Weighted cluster bounds for the spinless t–V model on the diamond chain at n = 1/2

Spinless fermions move on an infinite one-dimensional lattice with sites A, B and C in each cell. Each cell's bonds, with the far end's cell offset in brackets, are A–B, A–C, B–A(1), C–A(1). Coordination numbers are 4 for A, and 2 for B and C.

  H = Σ_bonds [−t T_ij + V q_i q_j],

with T_ij = c†_i c_j + h.c. and q_i = n_i − ½. Here t = 1 and V = −1. There are n = 1/2 fermions per site, or 3/2 per cell, and e is the ground-state energy per site. How well do clusters of 2 to 14 sites bound e from below?

Bounds are rounded outwards (lower ones down, upper ones up). Unless stated otherwise, gaps and percentages come from the printed numbers.

Single bonds. First write H as a sum of two-site operators h.
  4 per cell (1 = A, 2 = B): h = −T_12 − q_1 q_2. With N = 0 to 2 fermions the lowest levels are −0.25, −0.75 and −0.25.
The minima add, so e ≥ 4 × (−0.75)/3 = −1.0000.

Upper bounds come from trial states. Uncorrelated sites, filled at random, have energy 0. A Hartree–Fock state in a quadrupled cell (densities that differ by up to 0.50 on equivalent sites) gives e ≤ −0.5479. Matrix-product states of bond dimension 16, 40 and 100 give e ≤ −0.5534, −0.5535 and −0.5536. Large domains of trial states with densities 1/3 and 2/3 give e ≤ −0.5600. A gap is the distance from a lower bound to −0.5600, relative to the energy 0.5600 gained over the uncorrelated sites.

Anderson's clusters. Averaging a ground state over the lattice's symmetries keeps its energy and gives equivalent terms equal means. The equivalent sites are B ~ C. So if a cluster operator h has the same total coefficient, for each type of term, as one cell of H, then 3e = ⟨h⟩, which is at least the lowest level λ of h over all sectors of particle number. Particle–hole symmetry makes a chemical potential unnecessary. A cluster's means refer to the lowest state of h, or to a mixture if there are several. The table gives the lower bound on e when each total is shared equally, and when the shares are optimized. Sites are named by position, so B1 is site B of cell 1.
row | sites | shape | bonds | largest sector | equal weights | optimized | gap | seconds
(a) | A0 B0 C0 | path | 2 | 3 | −0.7908 | −0.7908 | 41% | <0.1
(b) | A0 B0 A1 | path | 2 | 3 | −0.7908 | −0.7908 | 41% | <0.1
(c) | A0 B0 C0 A1 | 4-ring | 4 | 6 | −0.6667 | −0.6667 | 19% | <0.1
(d) | A0 B0 C0 A1 B1 | 4-ring, one dangling site | 5 | 10 | −0.6511 | −0.6260 | 12% | <0.1
(e) | A0 B0 C0 A1 B1 C1 | 4-ring, two dangling sites | 6 | 20 | −0.6269 | −0.6047 | 8.0% | <0.1
(f) | A0 B0 C0 A1 B1 C1 A2 | two 4-rings | 8 | 35 | −0.6250 | −0.5993 | 7.0% | <0.1
(g) | A0 B0 C0 A1 B1 C1 A2 B2 | two 4-rings, one dangling site | 9 | 70 | −0.6124 | −0.5926 | 5.8% | 0.1
(h) | A0 B0 C0 A1 B1 C1 A2 B2 C2 | two 4-rings, two dangling sites | 10 | 126 | −0.5981 | −0.5835 | 4.2% | 0.2
(i) | A0 B0 C0 A1 B1 C1 A2 B2 C2 A3 | three 4-rings | 12 | 252 | −0.6060 | −0.5832 | 4.1% | 0.2
(j) | A0 B0 C0 A1 B1 C1 A2 B2 C2 A3 B3 C3 | three 4-rings, two dangling sites | 14 | 924 | −0.5903 | −0.5783 | 3.3% | 0.8
(k) | A0 B0 C0 A1 B1 C1 A2 B2 C2 A3 B3 C3 A4 B4 | four 4-rings, one dangling site | 17 | 3432 | −0.5945 | −0.5766 | 3.0% | 3
With equal weights (i) and (k) each lose to some smaller cluster. Optimized, (h) with 9 sites beats every equal-weight row.

Number the sites as listed, from 1. Row (d) has bonds 12 13 24 34 45. Its optimized weights round to
  h = −1.24(T_12 + T_13)/2 − 1.98(T_24 + T_34)/2 − 0.78 T_45 − 0.77(q_1 q_2 + q_1 q_3)/2 − 1.9(q_2 q_4 + q_3 q_4)/2 − 1.33 q_4 q_5.
With 0, 1, 2, … fermions the lowest levels are about −1.00, −1.877, −1.879, −1.879, −1.877, −1.00. The proved minimum gives e ≥ −1.8786/3 = −0.6262. A separate certificate, not shown, has less rounded coefficients, and its own minimum over all particle numbers gives −0.6260.

Row (e) has bonds 12 13 24 34 45 46. Its optimized weights round to
  h = −0.52(T_12 + T_13)/2 − 1.64(T_24 + T_34)/2 − 1.84(T_45 + T_46)/2 − 0.78(q_1 q_2 + q_1 q_3)/2 − 0.73(q_2 q_4 + q_3 q_4)/2 − 2.49(q_4 q_5 + q_4 q_6)/2.
The levels are about −1.00, −1.814, −1.814, −1.814, −1.814, −1.814, −1.00. The proved minimum gives e ≥ −1.8142/3 ≥ −0.6048. A separate certificate with less rounded coefficients gives −0.6047.

Row (h) has bonds 12 13 24 34 45 46 57 67 78 79. In its certificate, h is the sum over rows of the coefficient times the average of the operators.
operators | equal share | mean at equal shares (uncertified) | optimized coefficient, rounded
T_ij, total −4:
  T_12, T_13 | 1/5 | 0.59 | −0.3
  T_24, T_34 | 1/5 | 0.37 | −0.98
  T_45, T_46 | 1/5 | 0.49 | −1.19
  T_57, T_67 | 1/5 | 0.39 | −0.97
  T_78, T_79 | 1/5 | 0.56 | −0.56
q_i q_j, total −4:
  q_1 q_2, q_1 q_3 | 1/5 | −0.06 | −0.26
  q_2 q_4, q_3 q_4 | 1/5 | 0.004 | −1.02
  q_4 q_5, q_4 q_6 | 1/5 | −0.03 | −1.18
  q_5 q_7, q_6 q_7 | 1/5 | −0.01 | −0.95
  q_7 q_8, q_7 q_9 | 1/5 | −0.06 | −0.59
The levels are about −1.00, −1.56, −1.751, −1.750, −1.728, −1.728, −1.750, −1.751, −1.56, −1.00. The proved minimum gives e ≥ −1.7506/3 ≥ −0.5836. A separate certificate with less rounded coefficients gives −0.5835. Equal weights let ⟨T_12⟩ exceed ⟨T_24⟩ by 0.22, and the optimum brings both to about 0.44.

Reweighting (h) gains 0.0146, or 38% of its gap at equal weights. By the unrounded bounds of separate runs, reweighting only T_ij gives 77% of that gain and only q_i q_j gives 49%.

The gap 0.0235 of (h) splits among the terms of H by the difference of their uncertified means:
term | coefficient per site | mean in the bound | in the best trial state | part of the gap
T_ij | −4/3 | 0.4394 | 0.4381 | 0.002
q_i q_j | −4/3 | −0.0018 | −0.0180 | 0.022

Result: −0.5766 ≤ e ≤ −0.5600, a gap of 3.0%. The lower bound comes from row (k), by a separate certificate that is not shown. The best single-domain mean-field energy found, −0.5479, is too high by 0.0121 to 0.0287.